Saturation field of competing exchange on the anisotropic kagome lattice, J = (−1, 0.6)

Spins 1/2 sit on the infinite anisotropic kagome lattice. Its 2D cell has three sites (A, B1, B2), and B1(0,1) is B1 shifted by (0,1) cells. Each cell's six bonds form two symmetry classes:
class 1, J₁ = −1: A–B1, A–B1(0,1), A–B2, A–B2(−1,1) (making a connected net)
class 2, J₂ = 0.6: B1–B2, B1–B2(−1,0) (making chains)
H = Σ J Sᵢ·Sⱼ − h Σ Sᶻᵢ counts each bond once, with ħ = 1. Bound h*, the least h at which the fully polarized state is a ground state.

Bounds are rounded outwards (lower ones down, upper ones up), and a tiny safety margin can shift even round values. Gaps come from the printed bounds.

Let p₁, p₂ average the singlet projector Π = 1/4 − S·S by class, and n average ν = 1/2 − Sᶻ. A cell's energy exceeds the polarized state's by 4p₁ − 1.2 p₂ + 3hn. Since 0 ≤ Πᵢⱼ ≤ νᵢ + νⱼ, and the antiferromagnetic couplings sum to 0 at A and 1.2 at B1, h* ≤ 1.2.

Give a magnon, or one flipped spin, the amplitudes u = 0, −1, 1 on A, B1, B2 in every cell. A bond's Π is then (Δu)²/2, and by class Σ(Δu)² is 4 × 1² = 4 and 2 × 2² = 8. So h* ≥ (−4 + 0.6 × 8)/(2 × 2) = 1/5 = 0.2.

A search for compact bound states of two, three or four magnons found none that beats one magnon.

Spread the coefficients of 4p₁ − 1.2 p₂ + 3hn over a cluster to make an operator W, perhaps with added terms whose weights cancel over equivalent places. If W ≥ 0, then summing its symmetry copies shows that no state lies below the polarized one, so h* ≤ h. Here is one of 12 clusters tried with tuned weights, the best trade-off of bound and simplicity in its size range:
I, A with its four neighbours: A, B1, B2, B1(0,1), B2(−1,1)
The table has the best h at which a search by Newton's method certified each, to 0.001, with the number of free weights in brackets.
cluster | sites | equal weights | tuned weights | added pair terms | added three-site terms | gap relative to 0.200 | seconds
I | 5 | 0.201 | none free | none free | none free | 0.50% | 0.1

At h = 0.21, number the sites of I from 1 to 5 and share out these weights evenly:
Π, class 1, total 4: 4 over 1–2, 1–3, 1–4, 1–5
Π, class 2, total −1.2: −1.2 over 2–3, 4–5
ν, A sites, total 0.21: 0.21 over 1
ν, B sites, total 0.42: 0.42 over 2, 3, 4, 5
With 1 to 5 flipped spins, W's lowest levels are 0.0050, 0.010, 0.22, 0.42, 0.63. Interval Cholesky factorization proves W ≥ 0.0049 outside the polarized state, where it vanishes, so h* ≤ 0.21. The table's 0.201 comes from a separate certificate at that h, with equal weights.

The best upper bound is the table's entry for I with equal weights, whose certificate isn't printed. So 0.200 ≤ h* ≤ 0.201. The two sides are only 0.001 apart.